A moment hierarchy for spins 5/2 on a ring of 10 with a dangling site on each vertex

All 20 sites have spin s = 5/2. H = Σ J Sᵢ·Sⱼ over 20 bonds:
J = 2 on 1–11, 2–12, 3–13, 4–14, 5–15, 6–16, 7–17, 8–18, 9–19, 10–20
J = 1 on 1–2, 1–10, 2–3, 3–4, 4–5, 5–6, 6–7, 7–8, 8–9, 9–10
It has 3.7×10¹⁵ states and 20 site symmetries. Enclose its ground-state energy E₀.

Bounds are rounded outwards (lower ones down, upper ones up). Gaps and percentages come from the printed bounds.

Luttinger–Tisza. As a matrix, J + diag(μ) ⪰ 0 for μ = 4 on {1…10} and 2 on {11…20}. Then H + ½Σ μSᵢ² is a sum of squares, and E₀ ≥ −½Σ μ s(s+1) = −½(10×4×8.75 + 10×2×8.75) ≥ −262.50. With s² instead, unentangled states have ⟨H⟩ ≥ −187.50.

Or split H into solvable pieces and their symmetry images, and add up the minima. S(A) sums the spins on the sites A:
  0.5 S₁·S(2,11) ≥ −0.5×(5/2)×(5 + 1) = −7.5 [20 images]
  S₁·S₁₁ ≥ −(5/2)×(5/2 + 1) = −8.75; likewise S₂·S₁₂, S₃·S₁₃, S₄·S₁₄, S₅·S₁₅, S₆·S₁₆, S₇·S₁₇, S₈·S₁₈, S₉·S₁₉ and S₁₀·S₂₀
Pairs in several pieces get their full J: 2×0.5 = 1 on 1–2; 1 + 2×0.5 = 2 on 1–11 (and pairs equivalent by symmetry). So E₀ ≥ −20×7.5 − 10×8.75 = −237.5. Luttinger–Tisza's optimum would make 0.5 S₁·S(2,11) ≈ −8.7, below its minimum.

Matrix-product states of spin 0 keeping 10, 30, 100 and 300 multiplets (20 s) certify E₀ ≤ −215.91, −216.50, −216.53 and −216.53. From below, minimize ⟨H⟩ over moments that obey ⟨O†O⟩ ≥ 0 for O in a growing span of operators, and two commutator conditions that any ground state meets. Quadratics are Sᵢ·Sⱼ, Sᵢ×Sⱼ and the symmetric traceless tensors SᵢᵃSⱼᵇ (also with i = j). Gaps are relative to the best trial energy, −216.53:
  the identity and the 20 spins, which is Luttinger–Tisza with the best μ (16 moments, <0.1 s): E₀ ≥ −262.50, gap 21%
  + quadratics on the 20 bonds (92 moments, <0.1 s): E₀ ≥ −219.04, gap 1.2%
  + quadratics on 50 pairs within distance 2 (259 moments, 0.1 s): E₀ ≥ −217.70, gap 0.54%
  + quadratics on all 190 pairs (1015 moments, 3 s): E₀ ≥ −217.32, gap 0.36%
  + ⟨[H, Sᵢ·Sⱼ×Sₖ]⟩ = 0 (1015 moments, 3 s): no gain at this precision
  + ⟨[O†, [H, O]]⟩ ≥ 0 (1015 moments, 7 s): E₀ ≥ −217.24, gap 0.33%
  + Sᵢ(Sⱼ·Sₖ) and Sᵢ·Sⱼ×Sₖ on connected sites (1504 moments, 8 s): E₀ ≥ −216.69, gap 0.074%
So −10.835 ≤ E₀/20 ≤ −10.826. Entanglement gains at least −187.5 + 216.53 = 29.03, and the enclosure's width, 0.16, is 0.55% of that.

The quadratics gain 45.18 in reaching −217.32. That bound falls to −219.84 (6% of the gain lost) without Sᵢ·Sⱼ, falls to −247.16 (66% of the gain lost) without Sᵢ×Sⱼ and barely changes without the tensors.

Uncertified mean ⟨Sᵢ·Sⱼ⟩ in the last relaxation (trial state in brackets), for 115 of the 190 pairs:
  distance 1: −5.90 (−5.91) on 10 pairs like 1–2, −7.88 (−7.87) on 10 pairs like 1–11
  distance 2: 4.78 (4.79) on 10 pairs like 1–3, 5.52 (5.52) on 20 pairs like 1–12
  distance 3: −4.39 (−4.40) on 10 pairs like 1–4, −4.89 (−4.90) on 20 pairs like 1–13, −5.80 (−5.79) on 10 pairs like 11–12
  distance 4: 4.19 (4.21) on 10 pairs like 1–5
  distance 5: −4.14 (−4.16) on 5 pairs like 1–6
  distance 6: 4.28 (4.32) on 10 pairs like 1–16
The pieces' gap of 9.7% arises as the trial state's unrounded correlations give 0.5 S₁·S(2,11) ≈ −6.89 against −7.5 and S₁·S₁₁ ≈ −7.87 against −8.75.

With ⟨H⟩ at most the trial energy, quadratics and commutators certify that in any ground state ⟨Sᵢ·Sⱼ⟩, averaged over the 10 pairs like 1–2, is in [−6.02, −5.67], out of [−8.75, 6.25]. Likewise S(S+1) ≤ 7.3, so the total spin is at most 2. As no loop is frustrated, Lieb–Mattis does better, and gives exactly 0.